Ground state of 21 particles with the Riesz repulsion 1/r² in a 3D harmonic trap

21 identical classical particles move in 3 dimensions, each with the energy U = ρ²/2 at distance ρ from the centre. Each of the 210 pairs adds v = 1/r², with r the straight-line distance. Enclose the lowest energy E₀ over all configurations.

Bounds are rounded outwards (lower ones down, upper ones up). Gaps come from the printed bounds, and shares of the gap are rounded so that they add up.

The tangent in r² at r = 2.55 gives v ≥ 0.30757 − 0.023651r² (rounded outwards). As Σ_pairs r² ≤ 21 Σρ², each particle is left with U − 0.496671ρ² ≥ 0, and E₀ ≥ 64.5.

The best of 600 numerical descents (point group C2v), with its particles grouped by ρ, and with distances and energies from the unrounded positions:
particles | ρ | nearest r | ΣU | Σv within
2 | 0.62 to 0.67 | 1.291 | 0.42 | 0.60
19 | 1.94 to 2.13 | 1.51 to 1.66 | 38.81 | 29.13
Pairs between rows add 9.50. The total, verified and rounded up, gives E₀ ≤ 78.46.

Let K(x, x′) = Σ_m K_m(ρ, ρ′) P_m(cos γ), with Legendre polynomials of the angle γ at the centre. If each K_m is a positive semidefinite form in a few functions of ρ, then Σ_ij K, with i = j included, is a sum of squares. Subtracting it and sharing the one-body terms among the pairs gives E₀ ≥ 210 min [v − 2K(x, x′) + W(x) + W(x′)] with W = [U − K(x, x)]/20. With functions adapted to the trial configuration above, a semidefinite program picks K at sampled positions, and the minimum is then bounded rigorously on small cells, and far out by the growth of U. Its dual, the relaxed optimum, is a pair distribution that no configuration need have. The table gives its (uncertified) particle count and mean ρ in zones cut midway between the rows above. Gaps are relative to 21a|v′(a)| = 17.5, with a = 1.55 the median nearest distance.
functions for m = 0, 1, … | relaxed optimum | lower bound | gap | seconds
3 1 1 1 | 1.45 at 0.87, 19.55 at 1.76 | 70.59 | 45% | 6.8
4 2 2 1 1 | 0.61 at 0.45, 20.39 at 1.89 | 76.42 | 12% | 7.7
5 3 2 2 2 1 1 | 1.95 at 0.61, 19.05 at 2.01 | 77.91 | 3.1% | 6.9
5 4 3 3 2 2 2 1 1 | 1.55 at 0.48, 19.45 at 2 | 78.23 | 1.3% | 8.5
6 5 4 4 3 3 2 2 1 1 1 0 1 | 1.67 at 0.52, 19.33 at 2 | 78.25 | 1.2% | 9.7

A harmonic costs nothing on a thin shell where its own sum vanishes. On the trial's largest row, the unrounded angles give Σ_ij P_m(cos γ) = 0.001, 0.17, 0.11, 0.33, 0.11, 3.04, 35.85, 74.52, 12.65, 2.78, 3.04, 5.78 for m = 1 to 12. Of the best kernel's gap of 0.21 (with shares from unrounded values), 25% is the trial's Σ_ij K, led by m = 6 (8%), m = 4 (6%), m = 3 (4%) and m = 9 (3%). Passing from sampled positions to whole cells loses 12%, and the rest is pairs above the minimum.

The number n of particles with ρ < 1.3125 is 2 in the trial and 1.67 in the best kernel's relaxed optimum. Once n is fixed, pairs with two, one or no particles there can have separate minima. For n = 2 a new kernel gives 1 × 0.38594 + 38 × 0.37283 + 171 × 0.37251 ≥ 78.25. One more kernel is made for n = 0 to 1 together and one for n = 3 to 21 together (24 s in all), and each n takes the best bound from any kernel, the earlier ones included:
n | E, at least
0 | 78.45
1 | 78.28
2 | 78.25
3 | 78.31
4 | 78.39
5 to 21 | 78.48
Bounds above 78.46 rule out all but n = 0 to 4 for a ground state. In all, 78.25 ≤ E₀ ≤ 78.46, a gap of 1.2% against the tangent's 80%.